The bottom of a frustrated band on an infinite decorated chain of four sites per cell

The operator cᵢ† puts a particle on site i. H is the sum of h over all shifts of the site numbers by multiples of 4. Enclose the lowest one-particle energy E₀ for
  (a) h = (−2c₁†c₃ − c₁†c₄ + 2c₂†c₃ + 2c₃†c₇ − c₃†c₈ − 2c₄†c₆ − 2c₄†c₈ + h.c.) + c₂†c₂ − c₄†c₄
  (b) h = (−c₁†c₃ − c₁†c₄ + 2c₂†c₃ − 2c₃†c₇ + 2c₃†c₈ − c₄†c₆ − c₄†c₈ + h.c.) − c₁†c₁ − c₃†c₃ + 2c₄†c₄
  (c) h = (−c₁†c₃ − 2c₁†c₄ + 2c₂†c₃ + 2c₃†c₇ − c₃†c₈ − 2c₄†c₆ − 2c₄†c₈ + h.c.) − c₂†c₂ + 2c₃†c₃
  (d) h = (−c₁†c₃ + c₁†c₄ + c₂†c₃ + c₃†c₇ + c₃†c₈ − c₄†c₆ + c₄†c₈ + h.c.) − c₁†c₁ − c₂†c₂

Bounds are rounded outwards (lower ones down, upper ones up). Percentages come from the rounded numbers as printed.

(a) For amplitudes that gain a phase z = exp(ik) per cell, H becomes
  [0, 0, −2, −1]
  [0, 1, 2, −2z⁻¹]
  [−2, 2, 2z + 2z⁻¹, −z]
  [−1, −2z, −z⁻¹, −1 − 2z − 2z⁻¹]
Making every hopping negative can only lower E₀, as replacing ψ by |ψ| shows. The least ratio Hψ/ψ of any positive ψ is then a lower bound (Barta). With all hoppings negative and z = 1, (3, 4, 7, 8) goes to (−22, −26, −50, −58), so E₀ ≥ −22/3 ≥ −7.34.

With the true signs, and x = cos k in [−1, 1], the leading minors of H + 5.9 are
  5.9
  40.71
  162.84x + 188.989 ≥ 26.149, least at x = −1
  −556.96x² − 91.64x + 678.1861 ≥ 29.5861, least at x = 1
The last is never negative and the others are positive, so by Sylvester's criterion E₀ ≥ −5.9. But det(H + 5.8) = −538.24x² − 87.36x + 616.2496 is −9.3504 at x = 1, so a level lies below −5.8.

Hence −5.9 ≤ E₀ ≤ −5.8, a gap of 1.7% of the upper bound's depth below the spectrum's mean (at 0). Numerically (uncertified) E₀ ≈ −5.8248, so the lower bound has 75% of the slack.

(b) Now H(z) is
  [−1, 0, −1, −1]
  [0, 0, 2, −z⁻¹]
  [−1, 2, −1 − 2z − 2z⁻¹, 2z]
  [−1, −z, 2z⁻¹, 2 − z − z⁻¹]
With all hoppings negative and z = 1, (2, 2, 5, 2) goes to (−9, −12, −35, −14), so E₀ ≥ −7.

With the true signs, the leading minors of H + 6.6 are
  5.6
  36.96
  −147.84x + 177.976 ≥ 30.136, least at x = 1
  206.08x² − 1548.176x + 1364.2336 ≥ 22.1376, least at x = 1
So E₀ ≥ −6.6. But det(H + 6.5) = 198x² − 1473.75x + 1269.0625 is −6.6875 at x = 1, so a level lies below −6.5.

Hence −6.6 ≤ E₀ ≤ −6.5, a gap of 1.5% of the upper bound's depth below the spectrum's mean (at 0). Numerically E₀ ≈ −6.5240, so the lower bound has 76% of the slack.

(c) Now H(z) is
  [0, 0, −1, −2]
  [0, −1, 2, −2z⁻¹]
  [−1, 2, 2 + 2z + 2z⁻¹, −z]
  [−2, −2z, −z⁻¹, −2z − 2z⁻¹]
With all hoppings negative and z = 1, (3, 4, 4, 7) goes to (−18, −26, −26, −46), so E₀ ≥ −46/7 ≥ −6.58.

With the true signs, the leading minors of H + 5.7 are
  5.7
  26.79
  107.16x + 178.783 ≥ 71.623, least at x = −1
  −337.44x² − 273.52x + 646.3531 ≥ 35.3931, least at x = 1
So E₀ ≥ −5.7. But det(H + 5.6) = −322.56x² − 263.68x + 584.5056 is −1.7344 at x = 1, so a level lies below −5.6.

Hence −5.7 ≤ E₀ ≤ −5.6, a gap of 1.7% of the upper bound's depth below the spectrum's mean (at 1/4). Numerically E₀ ≈ −5.6049, so the lower bound has 95% of the slack.

(d) Now H(z) is
  [−1, 0, −1, 1]
  [0, −1, 1, −z⁻¹]
  [−1, 1, z + z⁻¹, z]
  [1, −z, z⁻¹, z + z⁻¹]
With all hoppings negative and z = 1, (5, 5, 8, 8) goes to (−21, −21, −34, −34), so E₀ ≥ −17/4 = −4.25.

With the true signs, the leading minors of H + 3.8 are
  2.8
  7.84
  15.68x + 24.192 ≥ 8.512, least at x = −1
  20.16x² + 89.168x + 70.4096 ≥ 1.4016, least at x = −1
So E₀ ≥ −3.8. But det(H + 3.7) = 18.36x² + 78.892x + 59.9501 is −0.5819 at x = −1, so a level lies below −3.7.

Hence −3.8 ≤ E₀ ≤ −3.7, a gap of 3.1% of the upper bound's depth below the spectrum's mean (at −1/2). Numerically E₀ ≈ −3.7321, so the lower bound has 68% of the slack.